Diffusion coefficient of an exclusion process with neighbour-dependent hopping

Each site of an infinite chain is empty (0) or holds a particle (1). Strings of adjacent sites change at these rates:
0100 ⇌ 0010: 10 both ways
0101 ⇌ 0011: 1 both ways
1100 ⇌ 1010: 1 both ways
1101 ⇌ 1011: 10 both ways
In equilibrium the sites are independent, and 0, 1 have probabilities 1/4, 3/4. Particles are conserved, so there is no gap: if nothing else is conserved, hydrodynamics predicts that a wave of small wave number k relaxes at the rate Dk². Bound the Green–Kubo coefficient D.

Bounds are rounded outwards (lower ones down, upper ones up). Percentages come from the printed bounds, and the one after “at least” is rounded down.

The density is 3/4, and the particle number's variance per site is χ = 3/16. By the Varadhan–Spohn formula, Dχ is the infimum of ΣPc(d + δG)². The sum is over the forward moves, of probability P, rate c and particle displacement d, and δG is the change in any weighted count G of local patterns. G = 0 gives Dχ ≤ (3/256)(10) + (9/256) + (9/256) + (27/256)(10) = 159/128, so D ≤ 53/8.

Upper bounds. Let N count a pattern, with * for any site. Scaling one count optimally removes b²/A, where b = ΣPc·d·δG and A = ΣPc·δG². For G = N(1*11) − N(11*1), the flux Pc, in units of 1/32768, splits by (d, δG) as (1, −1): 945, (1, 0): 32388, (1, 1): 6021, (1, 2): 1350. The distinct gains from a pattern of up to 4 sites that contains no 0, alone or less its mirror image:
G | b | A | D ≤
N(1*11) | 243/2048 | 3699/8192 | 6.459
N(1*11) − N(11*1) | 243/1024 | 0.3774 | 5.830

Lower bounds. Take other reversible rates a, of either sign, on the same moves, such that forward minus backward rates in a window equal h(window less its last site) − h(window less its first). Then ΣPa·δG = 0 for every G, and Cauchy–Schwarz gives Dχ ≥ (ΣPad)²/Σ(Pa²/c).
With each rule padded to 4 sites, take a = −4 for 0100→0010, 1 for 0101→0011, 1 for 1100→1010, 6 for 1101→1011. Then h = −4[*1*] + 5[*11] − 5[1*1] + 5[11*], where brackets test a pattern. So Dχ ≥ (21/32)²/(15/32), and D ≥ 49/10.
With each rule padded to 6 sites, take a = −4 for 001000→000100, −6 for 001001→000101, −6 for 101000→100100, −8 for 101001→100101, 3 for 001010→000110, 5 for 001011→000111, 1 for 101010→100110, 3 for 101011→100111, 3 for 011000→010100, 1 for 011001→010101, 5 for 111000→110100, 3 for 111001→110101, 14 for 011010→010110, 16 for 011011→010111, 16 for 111010→110110, 18 for 111011→110111. Then h = −4[**1**] − 2[**1*1] + 7[**11*] + 4[**111] + 2[*1**1] − 9[*1*1*] − 4[*1*11] + 7[*11**] + 4[*111*] + 2[1**1*] − 2[1*1**] − 4[11*1*] + 4[111**]. So Dχ ≥ (123/64)²/(1977/512), and D ≥ 5.101.

Optimizing over all patterns, or all such rates, within a window:
sites | independent choices of a | D ≥ | D ≤ | seconds
2 | – | – | 6.625 | <0.01
3 | – | – | 6.625 | <0.01
4 | 2 | 4.905 | 5.830 | <0.01
5 | – | – | 5.679 | 0.01
6 | 4 | 5.104 | 5.578 | 0.1
7 | – | – | 5.533 | 0.1
8 | 10 | 5.272 | 5.508 | 0.7
10 | 32 | 5.354 | – | 1

So 5.354 ≤ D ≤ 5.508, a width of 2.8% of the upper bound. The uncorrelated estimate G = 0 is too high by at least 20%. With the same rates at other densities (a on 8 sites, G on 7):
density | bound from G = 0 | D ≥ | D ≤
1/4 | 6.625 | 5.272 | 5.533
1/2 | 5.500 | 2.741 | 3.401
9/10 | 8.380 | 8.119 | 8.156
27/28 | 9.381 | 9.345 | 9.350